Second-order bounds on the occupation of π₁₀ in theophylline

Theophylline, C₇H₈N₄O₂, has the SMILES Cn1c(=O)c2[nH]cnc2n(C)c1=O, whose order numbers its heavy atoms. Its heavy atoms are held planar, with these (x, y, z) in Å and their images under x → −x: C1 (0, 1.34, −2.68), N2 (0, 0.76, −1.33), C3 (0, 1.66, −0.23), O4 (0, 2.88, −0.36), C5 (0, 0.94, 1.01), N6 (0, 1.38, 2.32), C7 (0, 0.27, 3.10), N8 (0, −0.86, 2.40), C9 (0, −0.44, 1.10), N10 (0, −1.24, −0.02), C11 (0, −2.69, 0.11), C12 (0, −0.65, −1.28), O13 (0, −1.31, −2.31), H on C1 (0, 2.42, −2.57), H on C1 (0.89, 1.01, −3.23), H on C11 (0, −3.11, −0.90), H on C11 (−0.89, −3.02, 0.66). The other hydrogens lie on the outer bisectors, with N–H = 1.01 Å and C–H = 1.09 Å. π means odd in x. Ĥ is the Coulomb Hamiltonian of 18 π electrons (76 more are frozen) in 11 orbitals: π₁² π₂² π₃² π₄² π₅² π₆² π₇² π₈² π₉² of Hartree–Fock (RHF) in 6-31G, and the lowest 2 of the 6 virtual π combinations closest to the STO-3G space. Its rounded integrals define a finite-basis problem, not the continuum one. Energies are in Eh, with totals counted from E(RHF) = −636.998 Eh. The Fock levels are π₁ −0.698 (18% on N10), π₂ −0.637 (23% on N6), π₃ −0.627 (23% on C11), π₄ −0.552 (33% on O4), π₅ −0.550 (27% on H), π₆ −0.479 (23% on N6), π₇ −0.416 (33% on N8), π₈ −0.406 (47% on N2), π₉ −0.329 (32% on C5), π₁₀ 0.149 (25% on C3) and π₁₁ 0.227 (50% on C12). Percentages are uncertified weights of orbitals on atoms (all H together) and, below, of vectors in excitations i → a of the RHF determinant (only the largest are listed).

ψ is the lowest of 1210 ¹A′ states (in Cs), and A is the occupation of π₁₀, the number of electrons in that orbital. Operators are projected on these states. Enclose ⟨A⟩ in ψ with a width quadratic in the error of the trial states φ: Ritz vectors in the Hartree–Fock determinant's Krylov spaces. A sharp floor under the second level may be used. Bounds are rounded outwards. Widths are taken from the printed bounds; other table entries, intermediate steps and diagnostics use unrounded values.

As exceptions, shares of the width and ratios quoted in the text come from the printed numbers. The bound s on the sine of φ's angle to ψ is rounded up.

The one-electron matrix of A has the rounded eigenvalues 0 (×10), 1. Filling the unrounded ones from either end with 9 pairs gives A₋ = 0 ≤ A ≤ A₊ = 2. The second ¹A′ level (85% π₉ → π₁₀), rounded down, is β = 0.264. A verified Cholesky factorization of Ĥ − β plus a rank-one term proves that only ψ lies below it (this step needs the whole matrix, and is not timed below). Let E and a be the means in φ, r = (Ĥ − E)φ, σ = ‖r‖ and f = (A − a)φ. By Temple and Eckart, the sine of φ's angle to ψ is at most s = σ/√(σ² + (β − E)²).

For x ⊥ φ, subtracting [Ĥ, |x⟩⟨φ| − |φ⟩⟨x|] from A leaves ⟨A⟩ unchanged since ψ is an eigenstate (the hypervirial theorem). In φ, the mean becomes a′ = a − 2⟨r, x⟩ and the spread ρ = ‖f − Kx‖, where K is Ĥ − E projected off φ. Splitting ψ along and across φ then puts ⟨A⟩ between a′ ∓ 2sρ + s²(A∓ − a′ ∓ 2σ‖x‖), and solving Kx ≈ f removes the term linear in s.

Krylov 6 has E = −0.0320 and σ = 0.003217, so s = 0.003217/√(0.003217² + 0.2960²) ≈ 0.0109. It has a = 0.033053, ‖f‖ = 0.2435 and ⟨r, f⟩ = 8.79×10⁻⁵. On f, K has mean 0.88488 and root mean square 0.93844, so the best multiple is x = (0.88488/0.93844²) f = 1.00 f, with ρ = 0.2435×√(1 − (0.88488/0.93844)²) ≈ 0.0811. With x minimizing ρ among m vectors f, Kf, …:
m | ms | ρ | ‖x‖ | a′ | 2sρ | lower | upper
0 | – | 0.243 | 0 | 0.033053 | 0.00529 | 0.027 | 0.039
1 | 4 | 0.0811 | 0.245 | 0.032877 | 0.00176 | 0.0311 | 0.0349
2 | 11 | 0.0261 | 0.316 | 0.032832 | 0.000567 | 0.0322 | 0.0337
4 | 19 | 0.00814 | 0.331 | 0.032850 | 0.000177 | 0.03266 | 0.03326
8 | 29 | 0.000663 | 0.335 | 0.032890 | 1.44×10⁻⁵ | 0.03287 | 0.03314
16 | 42 | 6.58×10⁻⁶ | 0.335 | 0.032891 | 1.43×10⁻⁷ | 0.03288 | 0.03313

At m = 8 the bounds are 0.032890 − 1.44×10⁻⁵ − 0.000118×(0.033 + 0.0022) and 0.032890 + 1.44×10⁻⁵ + 0.000118×(1.967 + 0.0022). The two terms in ρ are then 11% of the width, against 88% at m = 0. The last x is 52% π₉² → π₁₀², 8.6% π₇ π₉ → π₁₀² and 7.4% π₆ π₉ → π₁₀², and its largest contributions to a′ − a are −0.00011 (π₉² → π₁₀²), −7.5×10⁻⁵ (π₆ π₉ → π₁₀²) and −6.3×10⁻⁵ (π₈ π₉ → π₁₀ π₁₁).

Diagonalization gives 0.032906, from which these errors are counted. Each row uses the first m within 15% of its best width, and the last column divides its width by 0.0329, the distance from RHF's 0 to the uncertified true 0.0329 (A₋ or A₊ marks a bound no better than that):
φ | dimension | σ | s | error of a | of the last a′ | width at m = 0 | m used | lower | upper | relative width
RHF | 1 | 0.180 | 0.564 | −0.033 | −0.033 | 0.64 | 0 | A₋ | 0.64 | 19
Krylov 2 | 2 | 0.0513 | 0.173 | −0.011 | −0.0043 | 0.15 | 4 | 0.024 | 0.090 | 2.0
Krylov 4 | 4 | 0.0128 | 0.0432 | −0.00085 | −0.00016 | 0.046 | 8 | 0.0326 | 0.0365 | 0.12
Krylov 6 | 6 | 0.00322 | 0.0109 | 0.00015 | −1.5×10⁻⁵ | 0.012 | 8 | 0.03287 | 0.03314 | 0.0082
Krylov 8 | 8 | 0.000885 | 0.00299 | 4.8×10⁻⁶ | −1.3×10⁻⁶ | 0.0030 | 16 | 0.032904 | 0.032923 | 0.00058

For RHF the commutator gains less than 15%. From Krylov 2 to Krylov 8, s falls 58-fold, the plain width 50-fold and the corrected one 3500-fold. The largest changes of occupation from RHF are π₅ −0.009, π₆ −0.009, π₉ −0.021, π₁₀ +0.033 and π₁₁ +0.035 (uncertified).